Cluster expansion of a lattice gas on the Cairo pentagonal lattice: how to share the energy among clusters

The infinite Cairo pentagonal lattice has sites (0,0), (4,4) of type A and (1,−3), (−3,−1), (3,1), (−1,3) of type B, repeated with periods (8,0) and (0,8), with metric R² = x² + y². Each site has an occupation n = 0 or 1, and H = Σ V nᵢnⱼ + Σ W nᵢnⱼnₖ − Σ μ nᵢ, counting each pair once, with couplings labelled by symmetry class. W₁ acts on every image of the right triangle (0,0), (3,1), (−1,3) (4/3 per site). W₂ acts on every image of the triangle (5,−1), (0,0), (3,1) (4/3 per site).

class | R² | example | pairs per site
1 | 8 | (5,−1) to (3,1), B–B | 1/3
2 | 10 | (0,0) to (3,1), A–B | 4/3

Bound the ground-state energy per site, E₀, for (V₁, V₂, W₁, W₂, μ) = (6, 1, 2, −2, 7), (4, 2, 1, −1, 4) and (12, 2, 1, −3, 7).

With spatial averages θ = ⟨n⟩, P = ⟨nᵢnⱼ⟩ and T = ⟨nᵢnⱼnₖ⟩, the energy per site is E = (1/3)V₁P₁ + (4/3)V₂P₂ + (4/3)W₁T₁ + (4/3)W₂T₂ − (1/3)μθ_A − (2/3)μθ_B. If a cluster's energy ε averages to E over its symmetry images, then E₀ ≥ min ε. Equal shares divide each coefficient by the number of such terms in the cluster. Optimized shares, from a linear program, move weight between terms that are congruent under the lattice's symmetries. Consistent marginals also allow differences of congruent products that are not in H, which average to zero too. Every bound is checked exactly on all states. The clusters need not be nested, and a site's letter also stands for its value.

sites | cluster | terms in θ_A, θ_B, P₁, P₂, T₁, T₂ | states up to symmetry
5 | a (0,0), b (3,1), c (−1,3), d (4,4), e (1,5) | 2, 3, 1, 4, 2, 2 | 20
8 | a (4,−4), b (1,−3), c (5,−1), d (0,0), e (8,0), f (3,1), g (7,3), k (4,4) | 4, 4, 1, 8, 4, 4 | 84
10 | a (−1,−5), b (4,−4), c (1,−3), d (5,−1), e (0,0), f (8,0), g (3,1), k (7,3), l (4,4), m (9,5) | 4, 6, 3, 8, 4, 8 | 312
12 | a (7,−5), b (4,−4), c (1,−3), d (9,−3), e (5,−1), f (0,0), g (8,0), k (3,1), l (−1,3), m (7,3), o (4,4), p (1,5) | 4, 8, 3, 12, 8, 8 | 1104

The 5-site cluster can be checked by hand. The table below lists its states up to symmetry, with their sums of the terms in θ_A, θ_B, P₁, P₂, T₁, T₂, and their energies.
For (6, 1, 2, −2, 7), equal shares for (θ_A, θ_B, P₁, P₂, T₁, T₂) are (−7/6, −14/9, 2, 1/3, 4/3, −4/3), which gives ε₁ ≥ −49/9. Adding (1/2)(ac + de) − (1/2)(ab + bd), which averages to 0, gives ε₁′ ≥ −40/9.
For (4, 2, 1, −1, 4), equal shares are (−2/3, −8/9, 4/3, 2/3, 2/3, −2/3), which gives ε₂ ≥ −16/9.
For (12, 2, 1, −3, 7), equal shares are (−7/6, −14/9, 4, 2/3, 2/3, −2), which gives ε₃ ≥ −37/9. Adding (1/6)(ac + de) − (1/6)(ab + bd), which averages to 0, gives ε₃′ ≥ −34/9.

abcde | sums of its terms | 18ε₁ | 18ε₁′ | 9ε₂ | 18ε₃ | 18ε₃′
00000 | 0, 0, 0, 0, 0, 0 | 0 | 0 | 0 | 0 | 0
00001 | 0, 1, 0, 0, 0, 0 | −28 | −28 | −8 | −28 | −28
00010 | 1, 0, 0, 0, 0, 0 | −21 | −21 | −6 | −21 | −21
00011 | 1, 1, 0, 1, 0, 0 | −43 | −34 | −8 | −37 | −34
00101 | 0, 2, 1, 0, 0, 0 | −20 | −20 | −4 | 16 | 16
00110 | 1, 1, 0, 0, 0, 0 | −49 | −49 | −14 | −49 | −49
00111 | 1, 2, 1, 1, 0, 1 | −59 | −50 | −10 | −29 | −26
01000 | 0, 1, 0, 0, 0, 0 | −28 | −28 | −8 | −28 | −28
01001 | 0, 2, 0, 0, 0, 0 | −56 | −56 | −16 | −56 | −56
01010 | 1, 1, 0, 1, 0, 0 | −43 | −52 | −8 | −37 | −40
01011 | 1, 2, 0, 2, 1, 0 | −41 | −41 | −4 | −41 | −41
01101 | 0, 3, 1, 0, 0, 0 | −48 | −48 | −12 | −12 | −12
01110 | 1, 2, 0, 1, 0, 0 | −71 | −80 | −16 | −65 | −68
01111 | 1, 3, 1, 2, 1, 1 | −57 | −57 | −6 | −33 | −33
10010 | 2, 0, 0, 0, 0, 0 | −42 | −42 | −12 | −42 | −42
10011 | 2, 1, 0, 1, 0, 0 | −64 | −55 | −14 | −58 | −55
10111 | 2, 2, 1, 2, 0, 2 | −98 | −80 | −16 | −74 | −68
11010 | 2, 1, 0, 2, 0, 0 | −58 | −76 | −8 | −46 | −52
11011 | 2, 2, 0, 3, 1, 0 | −56 | −65 | −4 | −50 | −53
11111 | 2, 3, 1, 4, 2, 2 | −66 | −66 | 0 | −54 | −54

For (6, 1, 2, −2, 7), take vacancies only where x − y ≡ 2 mod 4 (6-site cell). Its moments (θ_A, θ_B, P₁, P₂, T₁, T₂) are (1, 1/2, 1/2, 1/2, 0, 1/2), so E₀ ≤ −13/3. The table gives a lowest state of each cluster under equal shares, and its lower bounds. Gaps, in brackets, are relative to the ordering energy (a uniformly random configuration’s energy minus this one’s), −8/3 + 13/3 = 5/3. An entry “same” repeats the bound to its left.

sites | lowest state | equal | optimized | marginals
5 | 10111 | −49/9 (67%) | −40/9 (6.7%) | same
8 | 10111101 | −14/3 (20%) | −40/9 (6.7%) | −13/3
10 | 1101111011 | −49/9 (67%) | −13/3 | same
12 | 111101101111 | −89/18 (37%) | −13/3 | same

So E₀ = −13/3. On 5 sites equal shares pick 10111, which, averaged over the cluster's symmetries, gives ⟨ab⟩ = 0 but ⟨ac⟩ = 1, although these are congruent. On 8 sites optimized shares still allow 01110011 (2/3) and 10111101 (1/3), which give ⟨ace⟩ = 1/3 but ⟨abd⟩ = 0.

For (4, 2, 1, −1, 4), take particles only at (1,−3), (5,−1), (−5,1), (−1,3), (4,4), with periods (8,8), (8,−8) (12-site cell). Its moments are (1/4, 1/2, 0, 0, 0, 0), so E₀ ≤ −5/3. Gaps, in brackets, are relative to the ordering energy, −1 + 5/3 = 2/3.

sites | lowest state | equal | optimized | marginals
5 | 01001 | −16/9 (17%) | same | same
8 | 01000110 | −2 (50%) | −16/9 (17%) | −5/3
10 | 1100110011 | −20/9 (83%) | −5/3 | same
12 | 001110001110 | −16/9 (17%) | −5/3 | same

So E₀ = −5/3. On 8 sites equal shares pick 01000110, which gives ⟨c⟩ = 1/2 but ⟨b⟩ = 1.

For (12, 2, 1, −3, 7), take vacancies only where 4x + 3y ≡ 0, 3, 9, 17, 19, 20, 21, 23, 31, 37 mod 40 (30-site cell). Its moments are (4/5, 3/5, 1/5, 2/5, 1/10, 1/5), so E₀ ≤ −52/15. Gaps, in brackets, are relative to the ordering energy, −13/6 + 52/15 = 13/10.

sites | lowest state | equal | optimized | marginals
5 | 10111 | −37/9 (50%) | −34/9 (24%) | same
8 | 01110011 | −4 (41%) | −34/9 (24%) | −7/2 (2.6%)
10 | 1101111011 | −43/9 (101%) | −7/2 (2.6%) | same
12 | 010111110011 | −11/3 (15%) | −7/2 (2.6%) | same

So −7/2 ≤ E₀ ≤ −52/15. On 8 sites optimized shares still allow 01110011 (2/3) and 10111101 (1/3), which give ⟨ae⟩ = 2/3 but ⟨ad⟩ = 1/3.

The linear programs for the two largest clusters took 0.1 s on 10 sites and 0.4 s on 12 sites.